Bounds on the spin states of a dimer of σ-, π- and δ-bonded ions with five electrons

The cluster has eight orbitals and five electrons, with model parameters in eV:
- ions A and B: orbitals σ, π, π′ and δ at ε = 0, with π, π′ and δ raised by 0.5; U = 4, J = 0.8
Each atom has Σ εᵢnᵢ + U Σ nᵢ↑nᵢ↓, plus Kanamori's (U − 5J/2)nᵢnⱼ − 2J Sᵢ·Sⱼ + J(c†ᵢ↑c†ᵢ↓cⱼ↓cⱼ↑ + h.c.) for each pair of its orbitals. The hopping −t Σσ (c†ᵢσ cⱼσ + h.c.) has t = 0.8 for A(σ)–B(σ); t = 0.4 for A(π)–B(π) and A(π′)–B(π′); t = 0.1 for A(δ)–B(δ).

E(S) is this finite model's lowest energy with total spin S, measured from 7.9 eV, the rounded minimum without hopping. Which spin is lowest, and how much of the Hilbert space does a proof need?

Bounds are rounded outwards (lower ones down, upper ones up). Unless stated otherwise, differences and percentages come from the printed numbers.

Write n(s) for an atom with n electrons and spin s. The atomic multiplets used below are
- A and B: 1(1/2) at 0 and 0.5; 2(1) at 2.1 and 2.6; 2(0) at 3.4, 3.7 and 4.2; 3(3/2) at 5.8 and 6.3; 3(1/2) at 7.954, 8.2 and 10.846; 4(2) at 11.1; 4(1) at 14.157

Sort the states of spin S into classes by the multiplet on each atom, merging classes that differ by a symmetry of the bond pattern. If a state's parts have lengths xₖ, then ⟨H⟩ ≥ Σ fₖxₖ² − 2Σ τₖₗxₖxₗ, where fₖ is class k's atomic energy and τₖₗ, for l < k, is the norm of the hopping between two classes. So this comparison matrix's lowest eigenvalue bounds E(S) from below. H also conserves the parity of the electron count in each of {A(σ), B(σ)}, {A(π), B(π)}, {A(π′), B(π′)} and {A(δ), B(δ)}, so each parity sector can have its own matrix, and E(S) is at least the least of their bounds. Numerically a lowest state lies in (even, even, odd, even) for S = 1/2, (even, odd, odd, odd) for S = 3/2 and (odd, odd, odd, even) for S = 5/2. There the matrix has 31 classes for S = 1/2, 14 classes for S = 3/2 and three classes for S = 5/2, of which the table lists the main ones. Hopping within a class lowers f by the amount shown.

class | A B | f | τ to earlier rows, S = 1/2 | τ to earlier rows, S = 3/2 | τ to earlier rows, S = 5/2 | x² at the bound, S = 3/2 | true weight
1 | 3(3/2) 2(1) | 0 | 0.133 within | 0.412 within | no such state | 0.759 | 0.843
2 | 3(3/2) 2(1) | 5.8 + 2.6 − 7.9 = 0.5 | no such state | no such state | 0.800 within | – | –
3 | 3(3/2) 2(1) | 6.3 + 2.1 − 7.9 = 0.5 | no such state | no such state | 0.566 to 2 | – | –
4 | 3(3/2) 2(1) | 1 | 0.133 within | no such state | no such state | – | –
5 | 3(3/2) 2(0) | 1.6 | no such state | – | no such state | 0.033 | 0.020
6 | 3(3/2) 2(0) | 1.8 | no such state | – | no such state | 0.014 | 0.008
7 | 3(1/2) 2(1) | 2.4 | 0.536 to 1, 0.200 within | 0.424 to 1, 0.574 to 5, 0.337 within | no such state | 0.069 | 0.030
8 | 3(1/2) 2(1) | 2.654 | 0.832 to 1, 0.146 to 4, 0.294 to 7, 0.0189 within | 0.658 to 1, 0.510 to 5, 0.556 to 6, 0.588 to 7, 0.0583 within | no such state | 0.075 | 0.065
9 | 4(2) 1(1/2) | 3.2 | no such state | 0.352 to 1, 0.454 to 5, 0.821 to 6 | no such state | 0.015 | 0.011
10 | 4(2) 1(1/2) | 3.7 | no such state | no such state | 0.566 to 2, 0.800 to 3 | – | –
11 | 3(1/2) 2(0) | 4 | 0.499 to 7, 0.510 to 8, 0.443 within | no such state | no such state | – | –
12 | 3(1/2) 2(0) | 4.254 | 0.883 to 7, 0.0502 to 8, 0.510 to 11, 0.0377 within | no such state | no such state | – | –
13 | 3(1/2) 2(1) | 5.546 | 0.401 to 1, 0.303 to 4, 0.142 to 7, 0.0391 to 8, 0.246 to 11, 0.104 to 12, 0.0811 within | 0.317 to 1, 0.246 to 5, 0.0611 to 6, 0.284 to 7, 0.121 to 8, 0.251 within | no such state | 0.006 | 0.005
14 | 4(1) 1(1/2) | 6.757 | 0.808 to 1, 0.231 to 4, 0.286 to 7, 0.187 to 8, 0.495 to 11, 0.498 to 12, 0.0142 to 13 | 0.639 to 1, 0.495 to 5, 0.0639 to 6, 0.571 to 7, 0.579 to 8, 0.0440 to 13 | no such state | 0.016 | 0.014
the rest | … | … | … | … | … | 0.013 | 0.004

With their entries unrounded, the whole matrices' lowest eigenvalues are at least −0.850, −0.977 and −0.768. Next, keep all states below a cut in f. Alone they give an upper bound. Keeping their coupling to the rest, whose own block is replaced by floors from its comparison matrix, gives a lower bound. For S = 3/2 the cuts keep 42, 282, 376, 496 and 504 of 504 states. The last row is a verified diagonalization, and the others took 7.6 s in all.

method | E(1/2) | E(3/2) | E(5/2)
classes by charge alone | ≥ −0.901 | ≥ −1.169 | ≥ −0.855
classes by multiplet | ≥ −0.990 | ≥ −1.044 | ≥ −0.768
classes by multiplet and parity | ≥ −0.869 | ≥ −0.977 | ≥ −0.768
cut at 1 eV | [−0.869, −0.205] | [−0.977, −0.411] | [−0.768, −0.617]
cut at 3 eV | [−0.869, −0.494] | [−0.974, −0.612] | [−0.768, −0.617]
cut at 6 eV | [−0.750, −0.527] | [−0.813, −0.673] | [−0.768, −0.767]
cut at 10 eV | [−0.706, −0.699] | [−0.813, −0.810] | [−0.768, −0.767]
cut at 16 eV | [−0.706, −0.703] | [−0.813, −0.812] | [−0.768, −0.767]
all states | [−0.7051, −0.7050] | [−0.8124, −0.8123] | [−0.7674, −0.7673]

For S = 3/2 the multiplet bound in the sector shown misses the last row's upper end by 0.1647 eV, or 20% of |E(3/2)|, which measures the gain from hopping. Making the true state's couplings between classes all negative accounts for 4% of the unrounded slack; that part is interference around loops of classes. Finer classes needn't help: for S = 1/2, splitting the charge classes by multiplet lowers the bound. The ground state is a quartet, and the sextet is 44.9 to 45.1 meV higher. Given its upper bound, the rows down to the cut at 6 eV already exclude the other spins shown.

With every hopping scaled, the bound by multiplet and parity and a numerical eigenvector give these brackets.

factor | E(1/2) | E(3/2) | E(5/2) | width/|E(3/2)|
0.25 | [−0.0880, −0.0817] | [−0.1294, −0.1241] | [−0.1607, −0.1588] | 4.3%
0.5 | [−0.255, −0.223] | [−0.323, −0.295] | [−0.3324, −0.3258] | 9.5%
1.5 | [−1.954, −1.448] | [−1.976, −1.579] | [−1.48050, −1.48049] | 25%
2 | [−3.394, −2.384] | [−3.170, −2.524] | [−2.21941, −2.21940] | 26%